The anatomy of a DQG certificate for singlet HBBH with B1–B2 at 2.6 Å, (8e, 10o)

The model geometry, chosen for the singlet, is linear, with these bond lengths in Å: B1–B2 1.54; B1–H1, B2–H2 1.19. From there B1–B2 is set to 2.6 Å, the pieces moving rigidly. H is the Coulomb Hamiltonian of 8 electrons in the 10 natural orbitals of a ¹B₁g CASSCF/def2-SVP solution, with 2 inner orbitals (1 ag, 1 b₁u) kept full. This finite model is defined by its integrals in double precision, and its lower bounds say nothing about the continuum.

Orbitals (D2h labels; main atomic weights):
1 (ag): σ(B–H); H 1s 49%, B 2s 32%
2 (b₁u): σ(B–H); H 1s 45%, B 2s 34%
3 (ag): σ(B1–B2); B 2p 54%, B 2s 45%
4 (b₂u), 5 (b₃u): π(B1–B2); B 2p 99%
6 (b₂g), 7 (b₃g): π*(B1–B2); B 2p 100%
8 (b₁u): σ*(B1–B2); B 2s 56%, B 2p 38%
9 (ag): σ*(B–H); H 1s 50%, B 2p 28%
10 (b₁u): σ*(B–B, B–H); H 1s 49%, B 2p 40%

The determinant Φ with occupations |2222000000⟩ lies at −50.0779 hartree. E is H's lowest singlet eigenvalue, in millihartree (mEh) from there, and −E will be called the correlation energy. Which spin and symmetry blocks of the D, Q and G conditions carry the lower bound, and which squares hold its slack?

Energy bounds are rounded outwards (lower ones down, upper ones up). The gaps and percentages that follow come from the printed numbers, except the channels' shares in Φ and Ψ, which are rounded to add up to 100%.

⟨H⟩ is linear in the one- and two-electron density matrices (the moments), so its minimum under conditions that every state obeys is a lower bound, here certified in interval arithmetic. The minimizing moments are called the optimum. With annihilators a, occupations n = a†a and their total N, ⟨B†B⟩ ≥ 0 for any linear combination B of monomials aa (D), a†a† (Q) or a†a (G). For aaa (T1) or a†aa (T2), the three-electron terms cancel in ⟨B†B + BB†⟩ ≥ 0. T2′ is ⟨B†B + CC†⟩ ≥ 0, where C is of type a†aa and B adds single annihilators to it. The moments are spin-invariant, and obey the sum rules ⟨X(N − 8)⟩ = ⟨XS_z⟩ = 0 for X = 1 or a†a. So the 8 electrons form 10 singlet and 18 triplet pairs, and the 12 holes 21 and 45. The singlet operators are P(p,q) = (a_p↑a_q↓ + a_q↑a_p↓)/√2, P(p,p) = a_p↑a_p↓ and C(p,q) = (a†_p↑a_q↑ + a†_p↓a_q↓)/√2, and the triplets are represented by R(p,q) = a_p↑a_q↑ and M(p,q) = a†_p↑a_q↓. Each condition thus splits into a singlet and a triplet channel, which are matrices with a row for each operator.

Full CI (1,640 ¹B₁g functions) gives a state Ψ with the leading weights |2221100000⟩ 0.651, |2220011000⟩ 0.178, |2201100200⟩ 0.041, |2211010100⟩ 0.037, |2210101100⟩ 0.037, |2200011200⟩ 0.023 and occupations 1.974, 1.973, 1.782, 0.757, 0.757, 0.254, 0.254, 0.214, 0.019, 0.016. By symmetry Φ has no weight in it, so the correlation energy here includes a change of configuration. Another singlet has practically the same energy, so an optimum may resemble a mixture of states more than Ψ. Ψ proves E ≤ −186.86 and is numerically exact, so a lower bound's gap to that is its own slack. DQG gives E ≥ −227.4 in 0.2 s, a gap of 40.54 mEh, or 22% of the correlation energy.

The multipliers found write H − L = Σ w B†B, with L the bound and w ≥ 0 in mEh, up to the sum rules and the spin average. So in Φ the squares add up to −L = 227.4 mEh. These are the largest, with the leading terms of each normalized B (all such details are uncertified).
block | terms of B that annihilate Φ | its other terms | w | ⟨B†B⟩ in Φ | product
G singlet B₁u | 0.39 C(1,2) − 0.38 C(9,10) + 0.38 C(2,1) + … | −0.22 C(7,4) + 0.13 C(8,3) + … | 1398 | 0.067 | 93.7
G singlet B₁u | 0.45 C(1,10) − 0.45 C(3,10) − 0.43 C(2,9) + … | −0.12 C(8,3) + 0.11 C(7,4) − 0.06 C(9,2) + 0.06 C(10,1) − 0.04 C(8,1) + … | 452 | 0.035 | 15.8
D singlet Ag | 0.56 P(10,10) + 0.37 P(6,6) + 0.37 P(7,7) + … | 0.22 P(4,4) + 0.14 P(3,3) + 0.08 P(2,2) + 0.07 P(1,1) + … | 176 | 0.078 | 13.7
G singlet B₃g | 0.60 C(3,7) + 0.48 C(1,7) − 0.43 C(2,4) + … | −0.23 C(8,4) + 0.06 C(7,1) + 0.06 C(7,3) + … | 179 | 0.062 | 11.1
That is 59% of the sum.

In Ψ they add up to the gap, and the bound would be exact if every B annihilated Ψ. These are the largest there.
block | terms of B that annihilate Φ | its other terms | w | ⟨B†B⟩ in Ψ | product
G singlet B₃u | 0.60 C(3,5) + 0.44 C(1,5) − 0.42 C(8,6) + … | 0.13 C(5,3) − 0.08 C(6,2) + 0.06 C(5,1) | 225 | 0.012 | 2.70
G singlet B₂u | 0.60 C(3,4) + 0.44 C(1,4) − 0.42 C(8,7) + … | −0.08 C(7,2) + 0.04 C(9,4) | 225 | 0.012 | 2.70
G singlet B₁u | 0.39 C(1,2) − 0.38 C(9,10) + 0.38 C(2,1) + … | −0.22 C(7,4) + 0.13 C(8,3) + … | 1398 | 0.0017 | 2.38
G triplet B₁u | 0.52 M(1,2) + 0.52 M(2,3) + 0.49 M(2,1) + … | 0.04 M(7,4) − 0.02 M(8,3) | 297 | 0.0061 | 1.81
That is 24% of the sum.

Each channel's share of those two sums, over all its squares before rounding, and the bound without it:
channel | rows | in Φ | in Ψ | E ≥ without it | factor on the gap
D singlet | 55 | 17% | 13% | −264.1 | ×1.91
D triplet | 45 | < 1% | 7% | −235.2 | ×1.19
Q singlet | 55 | 9% | 10% | −235.6 | ×1.20
Q triplet | 45 | < 1% | 1% | −227.4 | ×1.00
G singlet | 100 | 63% | 47% | −1904 | ×42.4
G triplet | 100 | 11% | 22% | −246.7 | ×1.48

Without the G singlet, the optimum violates G, for example on orbitals 4, 5 [π(B1–B2)] and 6, 7 [π*(B1–B2)]. Take B₁ = a†₄↑a₇↑ and B₂ = a†₅↓a₆↓.
rounded mean of | Ψ | optimum
B₁†B₁ = (1−n₄↑)n₇↑ = n₇↑ − n₄↑n₇↑ | 0.124 | 0.025
B₂†B₂ = (1−n₅↓)n₆↓ = n₆↓ − n₅↓n₆↓ | 0.124 | 0.025
B₁†B₂ = a†₇↑a₄↑a†₅↓a₆↓ = −a†₅↓a†₇↑a₆↓a₄↑ | −0.003 | −0.320
In the last column the cross term's size exceeds the Cauchy–Schwarz limit √(0.025×0.025) = 0.025. For B = B₁ + B₂, ⟨B†B⟩ = 0.025 + 0.025 − 2×0.320 = −0.590, against 0.242 in Ψ.

Without the D singlet, the optimum violates D, for example on orbitals 5 [π(B1–B2)] and 6 [π*(B1–B2)]. Take B₁ = a₅↓a₅↑ and B₂ = a₆↓a₆↑.
rounded mean of | Ψ | optimum
B₁†B₁ = n₅↑n₅↓ | 0.003 | 0.146
B₂†B₂ = n₆↑n₆↓ | 0.003 | −0.003
B₁†B₂ = a†₅↑a†₅↓a₆↓a₆↑ | 0.000 | −0.193
The last column's −0.003 for B₂ is already impossible, and the cross term makes it worse. For B = B₁ + B₂, ⟨B†B⟩ = 0.146 − 0.003 − 2×0.193 = −0.243, against 0.006 in Ψ.

Without the G triplet, the optimum violates G, for example on orbitals 4, 5 [π(B1–B2)]. Take B₁ = a†₅↑a₅↓ and B₂ = a†₄↑a₄↓.
rounded mean of | Ψ | optimum
B₁†B₁ = (1−n₅↑)n₅↓ = n₅↓ − n₅↑n₅↓ | 0.376 | 0.157
B₂†B₂ = (1−n₄↑)n₄↓ = n₄↓ − n₄↑n₄↓ | 0.376 | 0.157
B₁†B₂ = a†₅↓a₅↑a†₄↑a₄↓ = a†₄↑a†₅↓a₅↑a₄↓ | −0.354 | −0.176
In the last column the cross term's size exceeds the Cauchy–Schwarz limit √(0.157×0.157) = 0.157. For B = B₁ + B₂, ⟨B†B⟩ = 0.157 + 0.157 − 2×0.176 = −0.038, against 0.044 in Ψ.

Without the Q singlet, the optimum violates Q, for example on orbitals 3 [σ(B1–B2)], 5 [π(B1–B2)] and 8 [σ*(B1–B2)]. Take B₁ = a†₈↑a†₈↓, B₂ = a†₅↑a†₅↓ and B₃ = a†₃↑a†₃↓.
rounded mean of | Ψ | optimum
B₁†B₁ = (1−n₈↑)(1−n₈↓) = 1 − n₈↑ − n₈↓ + n₈↑n₈↓ | 0.852 | 0.826
B₂†B₂ = (1−n₅↑)(1−n₅↓) = 1 − n₅↑ − n₅↓ + n₅↑n₅↓ | 0.246 | 0.421
B₃†B₃ = (1−n₃↑)(1−n₃↓) = 1 − n₃↑ − n₃↓ + n₃↑n₃↓ | 0.067 | 0.067
B₁†B₂ = a₈↓a₈↑a†₅↑a†₅↓ = a†₅↑a†₅↓a₈↓a₈↑ | 0.001 | −0.018
B₁†B₃ = a₈↓a₈↑a†₃↑a†₃↓ = a†₃↑a†₃↓a₈↓a₈↑ | −0.230 | −0.229
B₂†B₃ = a₅↓a₅↑a†₃↑a†₃↓ = a†₃↑a†₃↓a₅↓a₅↑ | −0.003 | −0.088
For B = B₁ + B₂ + 4B₃, the last column gives ⟨B†B⟩ = 0.826 + 0.421 + 16×0.067 − 2×0.018 − 8×0.229 − 8×0.088 = −0.253, against 0.308 in Ψ.

Without the D triplet, the optimum violates D, for example on orbitals 4, 5 [π(B1–B2)] and 6, 7 [π*(B1–B2)]. Take B₁ = a₇↑a₆↑ and B₂ = a₅↑a₄↑.
rounded mean of | Ψ | optimum
B₁†B₁ = n₆↑n₇↑ | 0.001 | 0.052
B₂†B₂ = n₄↑n₅↑ | 0.002 | 0.031
B₁†B₂ = a†₆↑a†₇↑a₅↑a₄↑ | −0.001 | 0.136
In the last column the cross term's size exceeds the Cauchy–Schwarz limit √(0.052×0.031) = 0.040. For B = B₁ − B₂, ⟨B†B⟩ = 0.052 + 0.031 − 2×0.136 = −0.189, against 0.005 in Ψ.

Dropping a single symmetry block of G gives these lower bounds, and factors on the gap.
symmetry | rows | singlet | triplet
Ag | 22 | −265.0 (×1.93) | −237.8 (×1.26)
B₁g | 4 | −227.4 (×1.00) | −227.4 (×1.00)
B₂g | 12 | −239.7 (×1.30) | −227.5 (×1.00)
B₃g | 12 | −239.7 (×1.30) | −227.5 (×1.00)
Au | 4 | −227.4 (×1.00) | −227.4 (×1.00)
B₁u | 22 | −1899 (×42.2) | −239.0 (×1.29)
B₂u | 12 | −252.7 (×1.62) | −227.5 (×1.00)
B₃u | 12 | −252.7 (×1.62) | −227.5 (×1.00)

Adding three-index channels to DQG, one at a time:
added | rows | E ≥ | gap closed | seconds
T1 doublet | 330 | −217.6 | 24% | 0.3
T1 quartet | 120 | −226.3 | 2.7% | 0.2
T2′ doublet | 1010 | −193.55 | 83% | 2.1
T2′ quartet | 450 | −215.1 | 30% | 0.4
all four | 1910 | −193.53 | 84% | 2.7